The best order of 7 unequal line charges in a quartic well

7 classical particles move on the x axis: 4 of kind A (charge q = 1, trap energy 0.25x⁴), 2 of kind B (charge q = 4, trap energy x⁴) and 1 of kind C (charge q = 6, trap energy 1.5x⁴). A pair at distance r adds −qq′ ln r. Find the order in the ground state, and enclose its energy E₀.

Bounds, including the cost of other orders, are rounded outwards (lower ones down, upper ones up), and the closest rival's energy down and its slack up. Percentages come from the printed bounds.

In a fixed order each pair energy is convex in x′ − x, so it lies above its tangent at trial positions, a constant force qq′/r. The particles then decouple. With G the net force on one from the others, minimizing qx⁴/4 − Gx gives E ≥ E_trial − Σ [qx⁴/4 − Gx + ¾(G⁴/q)^(1/3)] for that whole order. Take BBAAAAC at −1.97, −1.03, −0.24, 0.18, 0.58, 0.96, 1.78. For each later particle, a row gives the distance, the pair energy and the force on that particle.
B₁ | 0.94, 0.990006, 17.021 | 1.73, −2.192486, 2.312 | 2.15, −3.061871, 1.86 | 2.55, −3.744373, 1.569 | 2.93, −4.30001, 1.365 | 3.75, −31.72214, 6.4
B₂ | 0.79, 0.942889, 5.063 | 1.21, −0.762481, 3.306 | 1.61, −1.904937, 2.484 | 1.99, −2.752539, 2.01 | 2.81, −24.796428, 8.541
A₃ | 0.42, 0.867501, 2.381 | 0.82, 0.198451, 1.22 | 1.2, −0.182322, 0.833 | 2.02, −4.218585, 2.97
A₄ | 0.4, 0.916291, 2.5 | 0.78, 0.248461, 1.282 | 1.6, −2.820022, 3.75
A₅ | 0.38, 0.967584, 2.632 | 1.2, −1.093929, 5
A₆ | 0.82, 1.190706, 7.317
particle | G | qx³ | slack
B₁ | −30.527 | −30.581 | 3.19×10⁻⁵
B₂ | −4.383 | −4.371 | 5.74×10⁻⁶
A₃ | −0.029 | −0.014 | 0.000552
A₄ | 0.015 | 0.006 | 0.000337
A₅ | 0.141 | 0.195 | 0.00155
A₆ | 0.805 | 0.885 | 0.00117
C₇ | 33.978 | 33.839 | 0.000170
The rows' pair energies sum to −44.030874 − 29.273496 − 3.334955 − 1.65527 − 0.126345 + 1.190706, and the trap adds 31.486751. The minimum for BBAAAAC is therefore in [−45.7473, −45.7434].

trial for BBAAAAC | lower | upper | gap/(Σ_pairs qq′)
equal spacing 0.6 from −1.8, matched to the equilibrium | −77 | −41 | 29%
equilibrium rounded to 0.1 | −46.04 | −45.65 | 0.31%
equilibrium rounded to 0.01 | −45.7473 | −45.7434 | 0.0031%
equilibrium rounded to 0.001 | −45.74412 | −45.74387 | 0.00020%
Here Σ_pairs qq′ = 126.

The closest rival, BABAAAC, taken at −1.97, −1.38, −0.71, 0.14, 0.56, 0.94, 1.78, has the unbalanced forces −0.148, −0.066, 0.182, −0.033, −0.098, 0.138, −0.182, so it can't go below its energy less its slack, −45.267 − 0.025 = −45.292. Certifying all 54 orders (up to reflection) at their equilibria, in interval arithmetic, took 0.1 s. The table has the lowest 14 and the highest two.
rank | order | spacings | E, at least
1 | BBAAAAC | 0.94, 0.79, 0.42, 0.40, 0.38, 0.83 | −45.74389
2 | BABAAAC | 0.59, 0.68, 0.84, 0.42, 0.39, 0.83 | −45.268
3 | ACAAABB | 0.73, 0.91, 0.42, 0.43, 0.80, 0.95 | −45.184
4 | ABBAAAC | 0.56, 1.01, 0.85, 0.42, 0.39, 0.84 | −45.139
5 | BAABAAC | 0.58, 0.33, 0.73, 0.86, 0.41, 0.84 | −44.806
6 | ABABAAC | 0.56, 0.63, 0.75, 0.87, 0.41, 0.85 | −44.74
7 | BAAAABC | 0.57, 0.31, 0.34, 0.39, 0.85, 1.29 | −44.70
8 | ACAABAB | 0.73, 0.92, 0.44, 0.87, 0.68, 0.59 | −44.69
9 | ABAAABC | 0.56, 0.61, 0.35, 0.39, 0.86, 1.30 | −44.66
10 | BAAABAC | 0.57, 0.32, 0.35, 0.81, 0.83, 0.86 | −44.60
11 | ABAABAC | 0.56, 0.62, 0.37, 0.82, 0.84, 0.87 | −44.55
12 | ABBAACA | 0.57, 1.02, 0.88, 0.45, 0.93, 0.73 | −44.55
13 | AABBAAC | 0.28, 0.55, 1.12, 0.88, 0.41, 0.85 | −44.35
14 | AABAABC | 0.28, 0.55, 0.68, 0.41, 0.87, 1.30 | −44.34
53 | AAABCBA | 0.28, 0.27, 0.58, 1.61, 1.29, 0.57 | −40.52
54 | AABCBAA | 0.29, 0.56, 1.46, 1.46, 0.56, 0.29 | −40.19
The first equilibrium's energy is at most −45.74388. So −45.74389 ≤ E₀ ≤ −45.74388, and the ground state is BBAAAAC. Any inequivalent order costs at least 0.47 more, about 0.37% of Σ_pairs qq′.